Contact forces on a line: energy bounds for ABCD with masses 3 : 2 : 2 : 1

Particles on a continuous line, at zero total momentum, have H = Σpᵢ²/2mᵢ − Σgᵢⱼ δ(xᵢ − xⱼ), with ħ = 1, masses m_A = 3, m_B = 2, m_C = 2 and m_D = 1, and couplings g_AB = 4, g_AC = 1, g_AD = 3, g_BC = 4, g_BD = 2 and g_CD = 3. Bound the bottom E of the spectrum of ABCD, and test its stability.

Bounds given as decimals are rounded outwards (lower ones down, upper ones up), and decimal values of ε down. Percentages come from the printed numbers.

Pairs. If the kinetic energy is shared out as Σaᵢⱼpᵢⱼ², with pᵢⱼ conjugate to xᵢ − xⱼ, each attractive pair contributes at least −g²/4a. With μ the reduced mass, the naive a = 1/(6μ) drops the pairs' overall motion, and Hall and Post's a = (mᵢ + mⱼ)/(2μΣm) does not. Their optimized version also mixes spectators' momenta into each pᵢⱼ (particles are numbered alphabetically). Percentages are gaps to the best upper bound, relative to its size.
The attractive pairs AB, AC, AD, BC, BD and CD get a = (5/36, 5/36, 2/9, 1/6, 1/4, 1/4) and E ≥ −144/5 − 9/5 − 81/8 − 24 − 4 − 9 = −3109/40 (103%), or a = (25/96, 25/96, 1/3, 1/4, 9/32, 9/32) and E ≥ −384/25 − 24/25 − 27/4 − 16 − 32/9 − 8 ≥ −50.63 (32%). With p₁₂ = (p₁ − p₂)/2 − (3/52)p₃ + (3/52)p₄, p₁₃ = (p₁ − p₃)/2 + (3/35)p₂ + (1/14)p₄, p₁₄ = (p₁ − p₄)/2 + (13/49)p₂ + (19/98)p₃, p₂₃ = (p₂ − p₃)/2 + (9/64)p₁ + (1/32)p₄, p₂₄ = (p₂ − p₄)/2 + (23/104)p₁ + (11/52)p₃ and p₃₄ = (p₃ − p₄)/2 + (7/54)p₁ + (5/27)p₂, the shares can be a = (0.3188, 0.09469, 0.3331, 0.3511, 0.2161, 0.3458), rounded down, and E ≥ −44.47 (16%).

Orderings. Cut space into the orderings of the particles, and split each contact's g into shares y and y′ for the two orderings that meet there. In one ordering, give the particles numbers u that step up by y from left to right. Completing the squares |∂ᵢΨ + 2mᵢuᵢΨ|², with Σmu shifted to 0, absorbs those shares and leaves the energy ε = −2[Σmu² − (Σmu)²/Σm], so E ≥ min ε. One choice is y = g/2. Another is Barta's, 2mᵢuᵢ = −∂ᵢ ln ψ for ψ = exp(−Σκᵢⱼ|xᵢ − xⱼ|) with κ = μg, and then ε is ψ's local energy. Mirror images are counted together.
Here κ = 24/5 (AB), 6/5 (AC), 9/4 (AD), 4 (BC), 4/3 (BD) and 2 (CD).
ordering | ε for y = g/2 | 2mu from ψ | its ε
ABCD | −1023/16 | −33/4, −8/15, 16/5, 67/12 | −29.57
ABDC | −51 | −33/4, −8/15, 19/12, 36/5 | −25.63
ACBD | −447/16 | −33/4, −24/5, 112/15, 67/12 | −46.63
ACDB | −99/4 | −33/4, −24/5, 35/12, 152/15 | −47.03
ADBC | −807/16 | −33/4, −13/12, 32/15, 36/5 | −26.03
ADCB | −1023/16 | −33/4, −13/12, −4/5, 152/15 | −37.77
BACD | −99/4 | −152/15, 27/20, 16/5, 67/12 | −44.13
BADC | −855/16 | −152/15, 27/20, 19/12, 36/5 | −40.19
BCAD | −407/16 | −152/15, 4/5, 15/4, 67/12 | −43.77
BDAC | −367/16 | −152/15, −35/12, 117/20, 36/5 | −48.59
CABD | −26 | −36/5, −117/20, 112/15, 67/12 | −48.19
CBAD | −911/16 | −36/5, −32/15, 15/4, 67/12 | −32.03
Halving is limited by ABCD, where u = (0, 2, 4, 11/2) and E ≥ −2[281/4 − (35/2)²/8] = −1023/16 (67%). Barta's choice is limited by BDAC, and gives E ≥ −48.59 (27%).

Best shares. Maximizing min ε, with y + y′ ≥ g at each contact, is a convex problem, whose solution is rounded here. The last column compares its multipliers with the orderings' probabilities in the best one-term trial state, each rounded so that they add up to 1.
ordering | y | ε | probability
ABCD | 1.498, 1.328, 1.706 | −38.58 | 0.102 / 0.111
ABDC | 1.686, 0.931, 1.294 | −38.57 | 0.067 / 0.078
ACBD | 0.26, 2.672, 0.964 | −38.60 | 0.090 / 0.086
ACDB | 0.256, 2.297, 1.036 | −38.60 | 0.051 / 0.048
ADBC | 1.146, 1.069, 1.698 | −38.60 | 0.064 / 0.073
ADCB | 0.966, 0.703, 2.302 | −38.60 | 0.058 / 0.058
BACD | 2.502, 0.579, 1.936 | −38.59 | 0.107 / 0.102
BADC | 2.314, 0.907, 1.064 | −38.60 | 0.074 / 0.072
BCAD | 2.547, 0.421, 2.034 | −38.60 | 0.102 / 0.096
BDAC | 1.048, 2.093, 0.744 | −38.59 | 0.061 / 0.055
CABD | 0.74, 2.488, 0.952 | −38.60 | 0.108 / 0.100
CBAD | 1.453, 1.512, 1.854 | −38.59 | 0.116 / 0.121
So E ≥ −38.60, and with six decimals in y, E ≥ −38.59 (0.63%, 0.09 s).

Upper bounds. The state exp(−Σ c × gap between neighbours) is continuous if each rate c depends only on the two groups that the gap separates, and an ordering then has weight Π1/c, as does its mirror image.
Barta's ψ has c = 33/4 (A|BCD), 152/15 (B|ACD), 36/5 (C|ABD), 67/12 (D|ABC), 527/60 (AB|CD), 261/20 (AC|BD) and 28/3 (AD|BC), and the weighted mean of its unrounded ε gives E ≤ −37.87. Rates (8.9, 9.7, 7.7, 5.4, 9.3, 12, 9.9) give −38.17, and a sum of six such terms gives −38.35 (7.0 s).

Result. The same method bounds the fragments, whose energies are the break-up thresholds. For the whole cluster, −38.59 ≤ E ≤ −38.35. The thresholds obey E(ABC) ≥ −22.00, E(ABD) ≥ −17.47, E(BCD) ≥ −15.28 and E(CD) + E(AB) ≥ −12.60, and the rest are no lower than the last, so ABCD is stable by at least 16.